A conformal image of the disc, of degree 6

The region is the image of |z| < 1 under f = z + 3z²/8 + z³/6 + z⁴/16 + z⁵/20 + z⁶/24. Bound the lowest eigenvalue λ of the continuum −∇² with a hard wall.

Bounds are rounded outwards (lower ones down, upper ones up). Gaps and percentages come from the printed bounds.

Here f′ = 1 + 3z/4 + z²/2 + z³/4 + z⁴/4 + z⁵/4. As (1 − z)f′ = 1 − z/4 − z²/4 − z³/4 − z⁶/4 has a positive real part, f is close-to-convex and so one-to-one (Kaplan). Pulled back to the disc, with z = r exp(iθ), the problem is −∇²ψ = λ|f′|²ψ. The area is π(1 + 9/32 + 1/12 + 1/64 + 1/80 + 1/96) ≤ 1.40313π, so with j = 2.4048255…, Faber–Krahn gives λ ≥ j²/1.40313 ≥ 4.121. The trial state 1 − r² gives λ ≤ 1/(1/6 + 3/128 + 1/240 + 1/1920 + 1/3360 + 1/5376) ≤ 5.121. The torsion function solves −∇²w₁ = |f′|² term by term:

source | term of w₁ | ∫source×w₁/π
1 | (1 − r²)/4 | 835/5376
9r²/16 | 9(1 − r⁴)/256 | 0.029953
r⁴/4 | (1 − r⁶)/144 | 0.006773
r⁶/16 | (1 − r⁸)/1024 | 0.001028
r⁸/16 | (1 − r¹⁰)/1600 | 0.000691
r¹⁰/16 | (1 − r¹²)/2304 | 0.000497
3r/2 × cos θ | 3(r − r³)/16 × cos θ | 279/8960
3r³/4 × cos θ | (r − r⁵)/32 × cos θ | 0.007940
r⁵/4 × cos θ | (r − r⁷)/192 × cos θ | 0.001610
r⁷/8 × cos θ | (r − r⁹)/640 × cos θ | 0.000542
r⁹/8 × cos θ | (r − r¹¹)/960 × cos θ | 0.000390
r² × cos 2θ | (r² − r⁴)/12 × cos 2θ | 0.004725
3r⁴/8 × cos 2θ | 3(r² − r⁶)/256 × cos 2θ | 0.001079
r⁶/4 × cos 2θ | (r² − r⁸)/240 × cos 2θ | 0.000484
r⁸/8 × cos 2θ | (r² − r¹⁰)/768 × cos 2θ | 0.000174
r³/2 × cos 3θ | (r³ − r⁵)/32 × cos 3θ | 0.000679
3r⁵/8 × cos 3θ | 3(r³ − r⁷)/320 × cos 3θ | 0.000345
r⁷/4 × cos 3θ | (r³ − r⁹)/288 × cos 3θ | 0.000166
r⁴/2 × cos 4θ | (r⁴ − r⁶)/40 × cos 4θ | 0.000320
3r⁶/8 × cos 4θ | (r⁴ − r⁸)/128 × cos 4θ | 0.000173
r⁵/2 × cos 5θ | (r⁵ − r⁷)/48 × cos 5θ | 1/8064

The last column adds up to m₁ ≤ 0.24416. The disc with the same torsional rigidity πm₁ has a lower level (Kohler-Jobin), so λ ≥ j²/√(8m₁) ≥ 4.1379. Iterate −∇²wₙ₊₁ = |f′|²wₙ exactly, with mₙ = ∫|f′|²wₙ/π and m₀ = area/π. Then wₙ has the energy m₂ₙ₋₁/m₂ₙ, an upper bound, and the variance m₂ₙ₋₂/m₂ₙ − (m₂ₙ₋₁/m₂ₙ)². From below, Payne–Rayner's (∫ψ)² ≥ (4π/λ)∫ψ² gives λ²ⁿ⁺¹ ≥ 4/m₂ₙ, and Temple can use λ₂ ≥ 8.24, twice Faber–Krahn's bound (Krahn–Szegő).

n | m₂ₙ₋₁ | m₂ₙ | variance | Payne–Rayner | Temple | upper | Temple's gap/upper | time so far
1 | 0.2441507 | 0.05674482 | 6.214 | 4.1308 | 2.724 | 4.303 | 37% | 3 ms
2 | 0.01360474 | 0.003278197 | 0.087 | 4.1427 | 4.128 | 4.1501 | 0.53% | 20 ms
3 | 0.0007906292 | 0.0001907148 | 0.00292 | 4.1436 | 4.14489 | 4.145611 | 0.017% | 70 ms

The best mixtures of the first two, three and four iterates put λ in [4.136, 4.147], [4.145419, 4.145446] and [4.145444, 4.145445]. Against the last upper bound, Faber–Krahn is 0.59% too low, and Kohler-Jobin 0.18%.